Inner projections for two particles on a 4-sphere, with van der Waals repulsion

Two spin-½ fermions on the surface of a 4-sphere in ℝ⁵ have H = −½(∇₁² + ∇₂²) + V, with V = 20/r⁶ along the chord r, for unit radius. E is the second level of symmetry ³P°, whose states are functions of r times z₁ − z₂.

Bounds are rounded outwards (lower ones down, upper ones up). Gaps come from the printed numbers.

Write the state as f(r) times the free state with orbital momenta 0 and 1. On f, H = 2 + K + V, and means ⟨…⟩ have the weight r⁵(4 − r²) on [0, 2]. Here Krᵏ = ¼k(k + 8) rᵏ − k(k + 4) rᵏ⁻², so Kr = −5/r + (9/4)r, Kr² = −12 + 5r² and Kr³ = −21r + (33/4)r³. Its levels are 0, 5, 12, 21, … ⟨Krᵏ⟩ = 0 and ⟨r⟩ = 32/21 give ⟨r⁻¹⟩ = 24/35, ⟨r²⟩ = 12/5, ⟨r³⟩ = 128/33, ⟨r⁴⟩ = 32/5, ⟨r⁵⟩ = 1536/143, ⟨r⁶⟩ = 128/7, ⟨r⁷⟩ = 2048/65, ⟨r⁸⟩ = 384/7, ⟨r⁹⟩ = 8192/85, ⟨r¹⁰⟩ = 512/3, ⟨r¹¹⟩ = 98304/323 and ⟨r¹²⟩ = 8192/15.

Schwarz's inequality gives V ≥ |g⟩⟨g|/⟨g²/V⟩ for any g. Choosing g = (K − ε)f makes this weaker repulsion solvable: it lifts as many of K's levels above ε as the quadratic form G = ⟨fg⟩ + ⟨g²/V⟩ has negative directions. Try f = 1 − (5/12)r², with Kf = 5 − (25/12)r² and 1/V = r⁶/20:
⟨f²⟩ = ⟨1 − (5/6)r² + (25/144)r⁴⟩ = 1 − 2 + 10/9 = 1/9
⟨r⁶f²⟩ = ⟨r⁶ − (5/6)r⁸ + (25/144)r¹⁰⟩ = 128/7 − 320/7 + 800/27 = 416/189.
So G = (104/945)(ε − 5)² − (1/9)(ε − 5), negative from 5.000 to 6.010. Hence E − 2 ≥ 6.009.

At ε = 9.781, one of two levels must be lifted:
f = 1 − 5.0739r + 6.9762r² − 2.5458r³
g = 25.3695/r − 93.4954 + 91.6733409r − 33.3532122r² + 3.8976198r³
⟨fg⟩ ≈ −0.66285153
⟨g²/V⟩ ≈ 0.66284589.
G ≈ −0.00000564 < 0, so E − 2 ≥ 9.781. Bazley's projection on 2, 3, 4, 8 and 16 of K's eigenfunctions gives 7.568, 9.700, 9.722, 9.81348 and 9.8144594.

Building f from the first n of 1, r, r², …, with Rayleigh–Ritz in r, r², r³, …, encloses E − 2. Gaps are relative to V's shift of this level, about 4.81.
n | lower | upper | gap | time
3 | 8.69 | 11.25 | 53% | 10 ms
4 | 9.78 | 9.90 | 2.5% | 20 ms
6 | 9.802 | 9.832 | 0.62% | 20 ms
8 | 9.8133 | 9.8179 | 0.096% | 40 ms
12 | 9.814427 | 9.814510 | 0.0017% | 70 ms
16 | 9.8144676 | 9.8144726 | 0.00010% | 0.11 s
24 | 9.814468518 | 9.814468530 | 2.5×10⁻⁷% | 0.27 s
So 11.814468518 ≤ E ≤ 11.814468530.